Band bottom of a base-centred orthorhombic array of quantum dots with space group Cmcm

A particle in the infinite continuum has H = −∇²/(4π²) + V. The cell is spanned by perpendicular vectors of lengths 1, 1.25 and 1.5, with the extra translation (1/2, 1/2, 0). With centres in fractional coordinates, V = −1 in cubes of side 0.6 (parallel to the axes) centred at (0, 0.45, 1/4) and (0, 0.55, 3/4); and V = 0 elsewhere. Bound its least energy E₀.

Bounds are rounded outwards (lower ones down, upper ones up), and each term in a sum's upper bound is rounded up. Percentage widths come from the printed numbers.

The cubes fill f = 4×0.6³/1.875 ≈ 0.4608 of the cell. So ⟨V⟩ ≈ −0.46080, its variance is σ² ≈ 0.24846, and −1 ≤ E₀ ≤ −0.4608. Wave vectors are listed in the reciprocal basis, so exp(2πi G·r) is periodic for integers G = (h, j, l) with h + j even, and |G|² = h² + 0.64j² + (4/9)l². The ground state is periodic, and every wave but the constant has kinetic energy t = |G|² ≥ 4/9. Temple's bound fails, since 4/9 − 1 doesn't exceed ⟨V⟩. Capping all those t at 4/9 lowers H to 4/9 + V minus 4/9 times the projector on the constant. So E is a lower bound if 4/9 + V − E is positive, with harmonic mean at least 4/9. At E = −0.8088 that mean is 1/(0.4608/(4/9 − 0.1912) + 0.5392/(4/9 + 0.8088)) ≈ 0.44448.

The Fourier coefficients are V(G) = V f F S, where F is the product of sin x/x at x = π × side × each Cartesian component of G, and S is the mean of exp(−2πi G·r) over the centres. Let w sum |V(G)|² over a set of equivalent G, so that by Parseval the w total σ². Among the first shells, it vanishes for (0, 0, 1) and (0, 0, 3). Off the constant, H ≥ t − 1, so by the Schur complement any E below −5/9 with Σ w/(t − 1 − E) ≤ ⟨V⟩ − E is a lower bound. Try E = −0.5879, with F and w calculated from unrounded values:

G | count | t | F | S | w | w/(t − 0.4121) ≤
(1, 1, 0) | 4 | 1.64 | 0.334 | −0.951 | 0.085666 | 0.06977
(0, 0, 2) | 2 | 16/9 | 0.234 | −1 | 0.023228 | 0.01701
(1, 1, 1) | 8 | 469/225 | 0.253 | −0.309 | 0.01036 | 0.00620
(0, 2, 0) | 2 | 2.56 | 0.042 | 0.809 | 0.0004800 | 0.00023
(0, 2, 1) | 4 | 676/225 | 0.031 | 0.588 | 0.0002903 | 0.00012
(1, 1, 2) | 8 | 769/225 | 0.078 | 0.951 | 0.009371 | 0.00312
(2, 0, 0) | 2 | 4 | −0.156 | 1 | 0.01032 | 0.00288

The remaining 0.108745, or 44% of σ², has t ≥ 976/225 and adds at most 0.02771. The total, 0.12704, is under ⟨V⟩ − E ≥ 0.12709, so E₀ ≥ −0.5879, which beats −0.8088.

Now keep all waves below t = Λ, and write [g] for a function's matrix in them. Schur's bound subtracts ([V²] − [V]²)/(Λ − 1 − E) from [V]. Capping the kinetic energy at Λ replaces [V] by [1/(Λ + V − E)]⁻¹ − Λ + E, since a positive g is at least [1/g]⁻¹. Either way, E is a lower bound if t plus that matrix has no eigenvalue below E.

waves | Λ | Ritz (upper) | Schur | capped | width/(⟨V⟩ − E₀) | time
1 | 4/9 | −0.46 | −1.01 | −0.81 | 421% | 3 ms
17 | 2.56 | −0.529 | −0.593 | −0.580 | 61% | 4 ms
43 | 5.64 | −0.537 | −0.558 | −0.556 | 23% | 6 ms
157 | 11.4 | −0.5423 | −0.5482 | −0.5479 | 6.7% | 31 ms
399 | 21.9 | −0.5436 | −0.5457 | −0.5456 | 2.4% | 0.2 s
983 | 40.3 | −0.54390 | −0.54475 | −0.54474 | 1.0% | 2.3 s

So −0.54474 ≤ E₀ ≤ −0.54390. The table's percentages take ⟨V⟩ − E₀ as 0.0831. From 157 waves on, the width falls about as Λ^−1.5. The Ritz state has kinetic energy 0.081, and 62% of its weight in the cubes, which fill 46%.

Second-order perturbation theory has Σw/t ≈ 0.052235 + 0.013066 + 0.004970 + 0.000188 + 0.000097 + 0.002742 + 0.002580, plus at most 0.02507. Its energy, in [−0.5618, −0.5366], isn't placed on either side of E₀ by these bounds.

At other strengths:

V scaled by | ⟨V⟩ | capped, one wave | E₀ from 399 waves
−1 | 0.4608 | 0.1593 | [0.3811, 0.3831]
0.25 | −0.1152 | −0.1491 | [−0.12053, −0.12039]
1 | −0.4608 | −0.8088 | [−0.5456, −0.5436]
4 | −1.8432 | −3.7727 | [−2.909, −2.890]